The saturation field of a spin-½ Heisenberg strip with three sites and two triangles per cell

Each cell n ∈ ℤ has spins aₙ, bₙ and cₙ of length ½ (ħ = 1), and

H = H₀ − h Sᶻ_total, with H₀ = Σₙ [2 (aₙ·bₙ + aₙ·cₙ) − aₙ·aₙ₊₁ + 0.25 bₙ·cₙ − cₙ·aₙ₊₁].

Bracket h_sat, the least h at which the polarized state is a ground state.

Bounds and percentage ranges are rounded outwards (lower ends down, upper ends up), but values after ≈ are rounded to the nearest. Excesses come from the printed numbers.

The polarized state has ⟨H₀⟩ = 2 × 2 × 1/4 − 2 × 1/4 + 0.25 × 1/4 = 0.5625 per cell. A magnon (one spin lowered by a step) of momentum k costs an eigenvalue of h + T, where the Hermitian matrix T has

T_aa = −0.5 − cos k, T_bb = −1.125, T_cc = −0.625, T_ab = 1, T_ac = 1 − 0.5 e^(−ik), T_bc = 0.125.

With u = cos k, det(h + T) = h³ − uh² − 2.25h² + 2.75uh − 0.6875h − 1.9375u + 1.9375. This is h(h² − 3.25h + 2.0625) at k = 0 and (h − 2)(h² + 0.75h − 1.9375) at k = π. Over all k, the largest root in h occurs at k = 0. Below it a magnon lowers the energy, so h_sat ≥ h₁ = (13 + √37)/8 ≈ 2.38535.

For each spin let ν = ½ − Sᶻ and β = S⁺. Then, summing the quadratic form over sites, H = const + β†(h + T)β + V, with

V = Σₙ [2 [ν(aₙ)ν(bₙ) + ν(aₙ)ν(cₙ)] − ν(aₙ)ν(aₙ₊₁) + 0.25 ν(bₙ)ν(cₙ) − ν(cₙ)ν(aₙ₊₁)].

Magnons attract through ν(aₙ)ν(aₙ₊₁) and ν(cₙ)ν(aₙ₊₁), so h₁ might not suffice.

N magnons that change H₀ by E prove h_sat ≥ −E/N. Each row below limits the span from the first magnon to the last, in sites ordered a₁, b₁, c₁, a₂, …, which cramps the larger N.

N | greatest span | states | momentum | mean span | h_sat ≥ | above h₁?
2 | 48 | 144 | 0 | 6.6 | 2.39919 | yes
3 | 24 | 828 | 0 | 8.5 | 2.41628 | yes
4 | 16 | 1680 | 0 | 9.8 | 2.42549 | yes
5 | 12 | 1485 | π | 11.0 | 2.25227 | no
6 | 12 | 2376 | 0 | 11.4 | 1.96282 | no

The four magnons favour a₁a₂a₃a₄ (11%), c₁a₂a₃a₄ (4.6%) and a₁a₂a₃b₄ (4.5%), with the rest spread over other configurations. A matrix-product state of bond dimension 16 has ⟨H₀⟩ ≤ −1.936402 and ⟨Sᶻ⟩ ≥ 0.500000 per cell, which gives h_sat ≥ (0.5625 + 1.936402)/(1.5 − 0.500000) ≥ 2.49890.

From above, H is the sum of the translates of

K = 2 (a₁·b₁ + a₁·c₁) − a₁·a₂ + (1/4) b₁·c₁ − c₁·a₂ − h[(1/2) (aᶻ₁ + aᶻ₂) + bᶻ₁ + cᶻ₁],

whose polarized state lies below all its states with 1, 2, 3 and 4 magnons beyond h ≈ 4.241, 2.216, 1.143 and 0.000, so h_sat ≤ 4.241. Longer runs of sites, and added terms that cancel between translates, give these upper bounds:

best cluster tried of each length | equal shares | best terms added | excess over 2.49890 | time
a₁…a₂ | 4.241 | 2.528 | 1.2% | 0.05 s
a₁…b₂ | 3.276 | 2.522 | 0.92% | 0.07 s
a₁…c₂ | 2.532 | 2.5048 | 0.24% | 0.09 s
a₁…a₃ | 3.516 | 2.49973 | 0.033% | 0.2 s
c₁…a₄ | 3.544 | 2.49934 | 0.018% | 0.3 s
a₁…c₃ | 2.532 | 2.49927 | 0.015% | 0.8 s
a₁…a₄ | 3.235 | 2.49893 | 0.0012% | 5 s

So 2.49890 ≤ h_sat ≤ 2.49893, which exceeds h₁ by 4.7 to 4.8%. The lower bound comes from the matrix-product state, and the upper from the row a₁…a₄, by separate certificates that are not printed.

With coupling g on aₙ·aₙ₊₁ + cₙ·aₙ₊₁, and 2, 3 and 4 magnons kept within spans of only 32, 16 and 10 sites, which can understate or hide their binding:

g | h₁ | reached at | from 2 to 4 magnons | best upper bound on a₁…c₃
−0.25 | (16 + √43)/8 ≈ 2.8197 | k = 0 | 2.8381 (N = 3) | 2.8699
−0.5 | (15 + √39)/8 ≈ 2.6556 | k = 0 | 2.6863 (N = 3) | 2.7432
−1.5 | (11 + √43)/8 ≈ 2.1947 | k = 0 | no clear gain | 2.2684
−2 | (9 + √57)/8 ≈ 2.0687 | k = 0 | not needed | 2.0688
−3 | (5 + √109)/8 ≈ 1.9300 | k = 0 | not needed | 1.9301